Bounds on the lowest ²Σ⁺ and ⁴Σ⁺ levels of three electrons on three charges 5/4 (line with spacings R and 5R/4, R = 2.5 bohr)

Three electrons move in the continuum around fixed point charges: X(1), X(2) and X(3) lie on a line in that order, with spacings R and 5R/4, where R = 2.5. In atomic units Ĥ = h₁ + h₂ + h₃ + 1/r₁₂ + 1/r₁₃ + 1/r₂₃, with h = −∇²/2 − (5/4)/r_X(1) − (5/4)/r_X(2) − (5/4)/r_X(3). Energies omit the Coulomb energy among the centres, (25/16)/2.5 + (25/16)/3.125 + (25/16)/5.625 ≈ 1.403. The point group is C∞v, of whose rotations about the z axis only multiples of 45° are used to sort the states. In each of the sectors ²Σ⁺ (totally symmetric) and ⁴Σ⁺, the levels are E₀ ≤ E₁ ≤ …, with each multiplet counted once. Enclose E₀.

Bounds are rounded outwards (lower ones and ρ down, upper ones up). Percentage gaps come from the printed numbers.

The simplest bound unites the centres. With the hydrogen-like g_A = −∇²/2 − 3.75/r_A, h = (1/3)g_X(1) + (1/3)g_X(2) + (1/3)g_X(3), so dropping the repulsion and filling each g's shells gives at least −15.8203125 for doublets (1s² 2s) and −10.546875 for quartets (1s 2s 2p). The states of h below −0.449 are counted by the eigenvalues above 1 of its Birman–Schwinger kernel. Expanding that in 1155 Sturmians, with a bound on the rest, shows that eigenvalue number 18 is at most 0.969, so there are only 17: 7×σ + 4×π + δ. Gaussian orbitals |i⟩ approximate those, and 5×σ + 3×π + δ more allow for correlation. Bounds on their residuals prove h ≥ Σ eᵢ|i⟩⟨i| − 0.449(1 − P), where P projects on all 30. These are the main ones used below, with their radius about the centre of charge, their mean inverse distance from each kind of centre (which shows where they sit) and their e:

orbital | √⟨r²⟩ | ⟨1/r_X(1)⟩ | ⟨1/r_X(2)⟩ | ⟨1/r_X(3)⟩ | e
1σ | 1.73 | 0.59 | 1.08 | 0.31 | −1.7274
2σ | 2.84 | 0.70 | 0.44 | 0.70 | −1.4516
3σ | 2.87 | 0.61 | 0.60 | 0.77 | −1.3343
1π | 2.85 | 0.34 | 0.45 | 0.28 | −0.8940
4σ | 3.6 | 0.28 | 0.43 | 0.34 | −0.7445
5σ | 3.6 | 0.39 | 0.41 | 0.35 | −0.6796
1δ | 4.3 | 0.24 | 0.28 | 0.22 | −0.5577

Without repulsion a configuration has its bare energy, the sum of its e. Bazley's projection restores part of the repulsion: by Cauchy–Schwarz, 1/r₁₂ is at least the operator that is (Q r₁₂ Q)⁻¹ on a set Q of orbital pairs and 0 elsewhere. One use of it is to split Ĥ into pairs, as half the sum of hᵢ + hⱼ + 2/rᵢⱼ. Each term is then above −2.645 (³Σ⁺) as a triplet and −2.655 (¹Σ⁺) as a singlet. That gives (3/4)(−2.645 − 2.655) ≥ −3.975 for doublets, which have on average 3/2 pairs of each kind, and (3/2)(−2.645) ≥ −3.968 for quartets, whose three pairs are all triplets. With the three projected repulsions kept together, a state with an electron outside P is only known to lie above the other two electrons' bound plus that electron's −0.449. That is a ceiling on the bounds, at −2.950 − 0.449 = −3.399 for doublets and −2.888 − 0.449 = −3.337 for quartets. With all pairs in Q, the sectors with the lowest bounds are:

sector | lowest configuration | bare | configurations | E₀ ≥
²Σ⁺ | (1σ)² 2σ | −1.7274 − 1.7274 − 1.4516 = −4.9064 | 1306 | −3.798
²Π | (1σ)² 1π | −1.7274 − 1.7274 − 0.8940 = −4.3488 | 1743 | ceiling
²Δ | (1σ)² 1δ | −1.7274 − 1.7274 − 0.5577 = −4.0125 | 1082 | ceiling
²Σ⁻ | 1σ (1π)² | −1.7274 − 0.8940 − 0.8940 = −3.5154 | 734 | ceiling
⁴Σ⁺ | 1σ 2σ 3σ | −1.7274 − 1.4516 − 1.3343 = −4.5133 | 526 | −3.637
⁴Π | 1σ 2σ 1π | −1.7274 − 1.4516 − 0.8940 = −4.0730 | 805 | ceiling
⁴Δ | 1σ 2σ 1δ | −1.7274 − 1.4516 − 0.5577 = −3.7367 | 484 | ceiling
⁴Σ⁻ | 1σ (1π)² | −1.7274 − 0.8940 − 0.8940 = −3.5154 | 414 | ceiling

The next bare energies in ²Σ⁺ are (1σ)² 3σ at −4.7891, 1σ (2σ)² at −4.6306 and 1σ 2σ 3σ at −4.5133. The next bare energies in ⁴Σ⁺ are 1σ 2σ 4σ at −3.9235, 1σ 2σ 5σ at −3.8586 and 1σ 3σ 4σ at −3.8062. With Q limited to pairs of the lowest orbitals (30 s in all), the ceiling and the first two levels' bounds are:

orbitals | ²Σ⁺ ceiling | E₀ ≥ | E₁ ≥ | ⁴Σ⁺ ceiling | E₀ ≥ | E₁ ≥
2 | −3.511 | −4.397 | −4.294 | −3.511 | −4.230 | −3.807
3 | −3.417 | −3.840 | −3.722 | −3.345 | −3.681 | −3.641
5 | −3.415 | −3.837 | −3.721 | −3.345 | −3.681 | −3.641
8 | −3.411 | −3.829 | −3.716 | −3.344 | −3.676 | −3.574
11 | −3.410 | −3.821 | −3.701 | −3.340 | −3.657 | ceiling
17 | −3.409 | −3.820 | −3.700 | −3.340 | −3.656 | ceiling
23 | −3.404 | −3.808 | −3.691 | −3.338 | −3.648 | ceiling
30 | −3.399 | −3.798 | −3.680 | −3.337 | −3.637 | ceiling

For a normalized ψ of K symmetrized correlated Gaussians, λ = ⟨Ĥ⟩ is an upper bound and r = (Ĥ − λ)ψ is the residual. If λ < ρ ≤ E₁, then (Ĥ − E₀)(Ĥ − ρ) ≥ 0, which gives Temple's E₀ ≥ λ − ‖r‖²/(ρ − λ). Even with half its kinetic energy, h is certified to stay above −2.8. So with T the electrons' kinetic energy and any s > 0, Ĥ + c ≥ (T + s)/2 for c = 8.4 + s/2. Dividing the product by Ĥ + c discounts the residual's short wavelengths, and gives the weighted bound E₀ ≥ λ − μ(ρ + c)/(ρ − λ) for a certified μ ≥ 2⟨r|(T + s)⁻¹|r⟩. Both norms are rounded up far enough to cover the rounding of λ.

²Σ⁺ has ρ = −3.68, s = 2 and c = 9.4:

K | λ | ‖r‖² | μ | Temple's bound | weighted bound | seconds
4 | −3.615 | 2.08 | 0.150 | no bound | no bound | 0.1
8 | −3.667 | 1.54 | 0.0711 | no bound | no bound | 0.2
16 | −3.741 | 1.44 | 0.0573 | −27.4 | −9.115 | 0.6
32 | −3.769 | 0.839 | 0.0176 | −13.20 | −4.901 | 1.7
64 | −3.777 | 0.575 | 0.00619 | −9.71 | −4.143 | 6.9
128 | −3.7795 | 0.300 | 0.00168 | −6.80 | −3.8761 | 23
256 | −3.7801 | 0.152 | 0.000372 | −5.30 | −3.8014 | 95

In the last row ρ − λ = 0.1001, so the weighted bound subtracts 0.000372·5.72/0.1001 ≤ 0.0213.

⁴Σ⁺ has ρ = −3.337, s = 2 and c = 9.4:

K | λ | ‖r‖² | μ | Temple's bound | weighted bound | seconds
4 | −3.547 | 2.20 | 0.125 | −14.1 | −7.156 | 0.2
8 | −3.594 | 1.55 | 0.0489 | −9.63 | −4.748 | 0.4
16 | −3.613 | 1.14 | 0.0226 | −7.75 | −4.110 | 0.8
32 | −3.623 | 0.730 | 0.00696 | −6.18 | −3.771 | 2.4
64 | −3.6263 | 0.376 | 0.00182 | −4.93 | −3.6645 | 7.4
128 | −3.62708 | 0.190 | 0.000395 | −4.283 | −3.63534 | 26
256 | −3.62723 | 0.101 | 8.52×10⁻⁵ | −3.976 | −3.62901 | 96

In the last row ρ − λ = 0.29023, so the weighted bound subtracts 8.52×10⁻⁵·6.063/0.29023 ≤ 0.00178.

Here are the lower bounds together. In brackets is each one's gap to the best upper bound, relative to the ionization energy (the ion's ground energy, from a separate trial function, less this level's upper bound: −2.941 + 3.780 = 0.839 for ²Σ⁺) and the mean electron repulsion (0.855 for ⁴Σ⁺).

method | ²Σ⁺ | ⁴Σ⁺
united centres | −15.821 (1435%) | −10.547 (809%)
bare | −4.9064 (134%) | −4.5133 (104%)
pairs | −3.975 (23%) | −3.968 (40%)
Bazley, 30 orbitals | −3.798 (2.1%) | −3.637 (1.1%)
Temple | −5.30 (181%) | −3.976 (41%)
weighted | −3.8014 (2.5%) | −3.62901 (0.21%)
E₀ ∈ | [−3.798, −3.7801] | [−3.62901, −3.62723]

⁴Σ⁺ − ²Σ⁺ is in [0.15109, 0.17077], and the first row whose bound on ⁴Σ⁺ proves that order is "Bazley, 30 orbitals". Adding at most 1.403 for the centres puts ²Σ⁺ below −2.377, at least 0.033 below separated centres with one 1s electron on a charge 5/4, one 1s electron on another charge 5/4 and one 1s electron on another charge 5/4 (−25/32 − 25/32 − 25/32 = −2.34375), which is not the only way to break up. Adding at least 1.402 for the centres puts ⁴Σ⁺ above −2.228, at least 0.115 above separated centres with one 1s electron on a charge 5/4, one 1s electron on another charge 5/4 and one 1s electron on another charge 5/4. The lowest doublet is ²Σ⁺, as the same methods give at least −3.399 in every other sector. The lowest quartet is ⁴Σ⁺, as the same methods give at least −3.337 in every other sector. The last trial functions have these means, which are not bounds (Σ runs over the electrons or their pairs, and equivalent centres are averaged):

state | kinetic energy | r₁₂ | Σ1/rᵢⱼ | Σ1/r_X(1) | Σ1/r_X(2) | Σ1/r_X(3)
²Σ⁺ | 2.141 | 3.93 | 0.957 | 1.793 | 1.978 | 1.731
⁴Σ⁺ | 2.584 | 4.14 | 0.855 | 1.861 | 2.020 | 1.773